Where are the electrons of Ta⁷⁺?

The tantalum ion Ta⁷⁺ has 66 electrons and a fixed nucleus, with H = Σᵢ(−½∇ᵢ² − 73/rᵢ) + W (continuum, nonrelativistic, atomic units), where W sums 1/rᵢⱼ over 2145 pairs. Let n count the electrons within R of the nucleus. Bound ⟨n⟩ in an exact ground state, of energy E, for R = 0.028, 0.098, 0.28, 0.54 and 1.6 bohr.

Bounds are rounded outwards (lower ones down, upper ones up). The gap and percentages come from the printed numbers.

The Hartree–Fock determinant [Kr] 4d¹⁰ 4f¹⁴ 5s² 5p⁴ ³P gives E ≤ −14787. So for any number t, a lower bound L on H + tn gives, in the ground state, t⟨n⟩ ≥ L − E ≥ L + 14787. Smearing the 66 electrons to Gaussians of width s lowers their repulsion, and their difference from a screening charge (charges q shaped like exp(−r²/a²)) has a positive Coulomb energy. Dropping that square gives Onsager's inequality W ≥ Σᵢu(rᵢ) − D, with u(r) = maxₛ[Σq erf(r/√(a² + s²))/r − 1/(√(2π)s)] and D = ΣΣqq′/√(π(a² + a′²)). That leaves independent electrons, whose lowest levels we add up. At t = 0, (q, a) = (3.8, 0.029), (14.6, 0.11), (25.8, 0.32), (21.4, 0.7) gives D ≤ 5651.23 (the unrounded sum of self-energies near 199, 773, 830, 261 and cross terms near 550, 344, 131, 1256, 498, 809). At a few radii, with one term for each Gaussian and the smeared electron's self-energy last, adding the terms as rounded:

r | best s | u(r) | screened charge 73 − ru
0.01 | 0.015 | 127 + 148 + 91 + 34 − 27 = 373 | 69.3
0.03 | 0.019 | 99 + 144 + 91 + 34 − 21 = 347 | 62.6
0.1 | 0.040 | 37.8 + 112.9 + 87.5 + 34.2 − 10.0 = 262.4 | 46.8
0.3 | 0.094 | 12.7 + 48.5 + 68.5 + 32.2 − 4.2 = 157.7 | 25.7
1 | 0.32 | 3.80 + 14.60 + 25.75 + 19.98 − 1.25 = 62.88 | 10.1
3 | 1.3 | 1.27 + 4.86 + 8.59 + 7.10 − 0.31 = 21.51 | 8.5

Lower bounds on the filled levels of −½∇² − 73/r + u are 1s² −2304.79, 2s² −385.02, 2p⁶ −370.55, 3s² −91.69, 3p⁶ −84.66, 3d¹⁰ −71.22, 4s² −22.04, 4p⁶ −19.05, 4d¹⁰ −13.49, 5s² −6.37, 4f¹⁴ −6.14, 5p⁴ −5.41, so E ≥ −9420.08 − 5651.23 ≥ −15072. That gap, 285 or 1.9% of the upper bound's size, gets divided by t, so t can't be small, while a large t distorts the atom.

The term tn is a barrier of radius R for t > 0, which bounds the count from below, and a well for t < 0, which bounds it from above. The screening is refitted each time. The table has the best t tried from a round series, and, if that gives information, a smaller and a larger one.

R | t | L | count
0.028 | 500 | −14104 | ≥ 1.3
0.028 | 1000 | −13227 | ≥ 1.5
0.028 | 2000 | −11788 | ≥ 1.4
0.028 | −500 | −16140 | ≤ 2.8
0.028 | −1000 | −17326 | ≤ 2.6
0.028 | −2000 | −20205 | ≤ 2.8
0.098 | 100 | −14104 | ≥ 6.8
0.098 | 200 | −13224 | ≥ 7.8
0.098 | 500 | −11286 | ≥ 7.0
0.098 | −100 | −16138 | ≤ 13.6
0.098 | −200 | −17323 | ≤ 12.7
0.098 | −500 | −21727 | ≤ 13.9
0.28 | 30 | −14243 | ≥ 18.1
0.28 | 70 | −13228 | ≥ 22.2
0.28 | 150 | −11759 | ≥ 20.1
0.28 | −30 | −15969 | ≤ 39.4
0.28 | −70 | −17335 | ≤ 36.4
0.28 | −150 | −20653 | ≤ 39.2
0.54 | 20 | −14227 | ≥ 28.0
0.54 | 50 | −13231 | ≥ 31.1
0.54 | 100 | −11776 | ≥ 30.1
0.54 | −20 | −16093 | ≤ 65.3
0.54 | −50 | −17782 | ≤ 59.9
0.54 | −100 | −20939 | ≤ 61.6
1.6 | 15 | −14191 | ≥ 39.7
1.6 | 30 | −13479 | ≥ 43.6
1.6 | 70 | −12083 | ≥ 38.6
1.6 | −700 | −61265 | ≤ 66.4 (no information)

For the barrier of height 50 and radius 0.54, (q, a) = (4.7, 0.034), (18.7, 0.13), (15.7, 0.64), (26.5, 0.86) gives D ≤ 4431.08 and, per electron, the lower bounds 1s² −2290.83, 2s² −367.74, 2p⁶ −353.40, 3s² −70.31, 3p⁶ −63.64, 3d¹⁰ −51.15, 4s² −16.41, 4p⁶ −14.31, 4d¹⁰ −10.44, 4f¹⁴ −5.51, 5s² −5.18, 5p⁴ −4.45, so H + tn ≥ −8799.88 − 4431.08 ≥ −13231. Hence ⟨n⟩ ≥ (−13231 + 14787)/50 ≥ 31.1. Keeping the screening of t = 0 would give only 26.9.

For the well of depth 50 and radius 0.54, (q, a) = (3, 0.026), (12, 0.092), (44.1, 0.31), (6.6, 0.61) gives D ≤ 6706.68 and, per electron, the lower bounds 1s² −2329.76, 2s² −410.32, 2p⁶ −395.67, 3s² −120.86, 3p⁶ −113.55, 3d¹⁰ −99.26, 4s² −49.60, 4p⁶ −46.48, 4d¹⁰ −40.90, 4f¹⁴ −34.37, 5s² −6.81, 5g⁴ −5.82, so H + tn ≥ −11074.96 − 6706.68 ≥ −17782. Hence ⟨n⟩ ≤ (−17782 + 14787)/(−50) ≤ 59.9. Keeping the screening of t = 0 would give only 62.4.

Taking the best rows, and that the count lies between 0 and 66:

R | subshells with ⟨r⟩ < R | determinant's count | certified count | enclosed charge 73 − ⟨n⟩
0.028 | 1s | 2.0 | 1.5 to 2.6 | 70.4 to 71.5
0.098 | 1s 2s 2p | 10.0 | 7.8 to 12.7 | 60.3 to 65.2
0.28 | 1s 2s 2p 3s 3p 3d | 28.2 | 22.2 to 36.4 | 36.6 to 50.8
0.54 | 1s 2s 2p 3s 3p 3d 4s 4p 4d | 45.9 | 31.1 to 59.9 | 13.1 to 41.9
1.6 | 1s 2s 2p 3s 3p 3d 4s 4p 4d 4f 5s 5p | 65.0 | 43.6 to 66.0 | 7.0 to 29.4

The intervals span 55%, 49%, 50%, 63% and 34% of the determinant's counts. On average at most 22.4 electrons lie beyond 1.6 bohr.